A ground-state bootstrap for the self-dual ANNNI chain

Each site n ∈ ℤ has a spin ½, with Pauli matrices Xₙ, Yₙ, Zₙ, and

H = Σₙ [−XₙXₙ₊₁ − Zₙ + ZₙZₙ₊₁ + XₙXₙ₊₂].

Without a trial state, bound ⟨ZₙZₙ₊₁⟩ and the energy per site, e, in every translation-invariant ground state.

Bounds are rounded outwards (lower ones down, upper ones up). Widths and percentages come from the printed bounds.

A ground state is stationary and no local operator A can lower its energy, so ⟨[H, A]⟩ = 0 and ⟨A†[H, A]⟩ ≥ 0. Here

[H, Xₙ] = 2i(−Yₙ + Zₙ₋₁Yₙ + YₙZₙ₊₁),
[H, Yₙ] = 2i(Xₙ − Xₙ₋₁Zₙ − Zₙ₋₁Xₙ − XₙZₙ₊₁ − ZₙXₙ₊₁ + Xₙ₋₂Zₙ + ZₙXₙ₊₂),
[H, Zₙ] = 2i(Xₙ₋₁Yₙ + YₙXₙ₊₁ − Xₙ₋₂Yₙ − YₙXₙ₊₂).

A semidefinite program over locally translation-invariant density matrices on four spins gives only ⟨ZₙZₙ₊₁⟩ ≥ −1. Each line adds one equation, or the real part of one inequality, rescaled and with its strings translated to the origin. It was picked for its gain and brevity, from up to 12 violated ones tried at that step. Its value at the previous optimum and the program's new bound follow. Any last steps that gained almost nothing are left out.
- A = Z₁ − 2Z₂ − iY₁X₂: ⟨Z₁ + 7X₁X₂ + 2Y₁Y₂ + Z₁Z₂ − 7X₁X₃ + X₁X₄⟩ ≥ 1 (was −1.00), and now ⟨ZₙZₙ₊₁⟩ ≥ −0.986.

Starting afresh from ⟨ZₙZₙ₊₁⟩ ≤ 1:
- A = 2X₁ − iY₁Z₂: ⟨9Z₁ + 2X₁X₂ − 10Z₁Z₂ − 4X₁X₃ − 4Z₁Z₃⟩ ≥ 4 (was −14.00), and now ⟨ZₙZₙ₊₁⟩ ≤ 0.326.
- A = 3X₁ + X₁Z₂: ⟨2Z₁ + X₁X₂ − 7Z₁Z₂ − X₁X₃ − 3Z₁Z₂Z₃⟩ ≥ 0 (was −1.80), and now ⟨ZₙZₙ₊₁⟩ ≤ 0.272.
- A = 3X₁ − iY₁Z₂: ⟨8Z₁ + X₁X₂ − 10Z₁Z₂ − 2X₁X₃ − 3Z₁Z₃⟩ ≥ 3 (was 2.45), and now ⟨ZₙZₙ₊₁⟩ ≤ 0.220.
- A = X₁Y₂: ⟨Z₁ − X₁X₂ + Y₁Y₂ + X₁Z₂X₃ − Z₁Y₂Y₃ − X₁Z₂X₄⟩ = 0 (was 0.25), and now ⟨ZₙZₙ₊₁⟩ ≤ 0.214.

Starting afresh from e ≤ 2.530:
- A = X₁X₂ + 2iY₁X₂ − 2Y₁Y₂: ⟨19Z₁ + 8X₁X₂ − 15Z₁Z₂ − 12X₁X₃ − 4Z₁Z₃ − 4X₁X₂Z₃ + 4X₁Z₂X₃ + 6Z₁Z₂Z₃ + 4X₁X₃Z₄⟩ ≥ 6 (was −43.67), and now e ≤ 0.366.
- A = 2Y₁ + Y₁Z₂: ⟨Z₁ + 10X₁X₂ − 6Z₁Z₂ − 12X₁X₃ + 4X₁X₂Z₃ − 4X₁Z₂X₃ − 4Z₁Z₂Z₃ − 4X₁X₃Z₄⟩ ≥ 0 (was −14.93), and now e ≤ −0.036.
- A = Z₁ + iX₁Y₂ − iY₁X₂: ⟨4X₁X₂ + Y₁Y₂ − Z₁Z₂ − 4X₁X₃ + 2Z₁Z₃ + X₁X₄⟩ ≥ 1 (was −1.48), and now e ≤ −0.071.

The state may be averaged over complex conjugation and over the Pauli strings that commute with H, which settles many equations. With the remaining ones that fit the window (for single strings A within it), and the inequalities of all A on k adjacent spins, the bounds are as follows. Widths are those of e, relative to the estimate |e| ≈ 1.33122 from the trial state below.

spins | k | equations | ⟨ZₙZₙ₊₁⟩ | e | width / |e| | time
3 | 1 | 0 | −1 to 0.296 | −1.543 to −0.249 | 97% | 0.06 s
4 | 2 | 2 | −0.985 to 0.159 | −1.530 to −0.599 | 70% | 0.1 s
5 | 3 | 12 | −0.865 to −0.076 | −1.398 to −0.904 | 37% | 0.6 s
6 | 3 | 56 | −0.822 to −0.102 | −1.3795 to −0.916 | 35% | 7 s

A matrix-product state of bond dimension 32 has ⟨ZₙZₙ₊₁⟩ = −0.4858 and proves e ≤ −1.33122. On six spins:

conditions | ⟨ZₙZₙ₊₁⟩
equations only | −0.856 to 0.851
equations, k = 1 | −0.856 to 0.269
equations, k = 2 | −0.856 to 0.065
equations, k = 3 | −0.822 to −0.102
e ≤ −1.33122 only | −0.765 to −0.185
equations, k = 3, e ≤ −1.33122 | −0.707 to −0.258

On six spins positivity alone gives e ≥ −1.3828, and commutators raise that to −1.3795, closing about 6% of its gap to −1.33122. Without a trial state, the best bounds are −0.822 ≤ ⟨ZₙZₙ₊₁⟩ ≤ −0.102 and −1.3795 ≤ e ≤ −0.916. They come from the first table's row for six spins. The programs' certificates are not printed.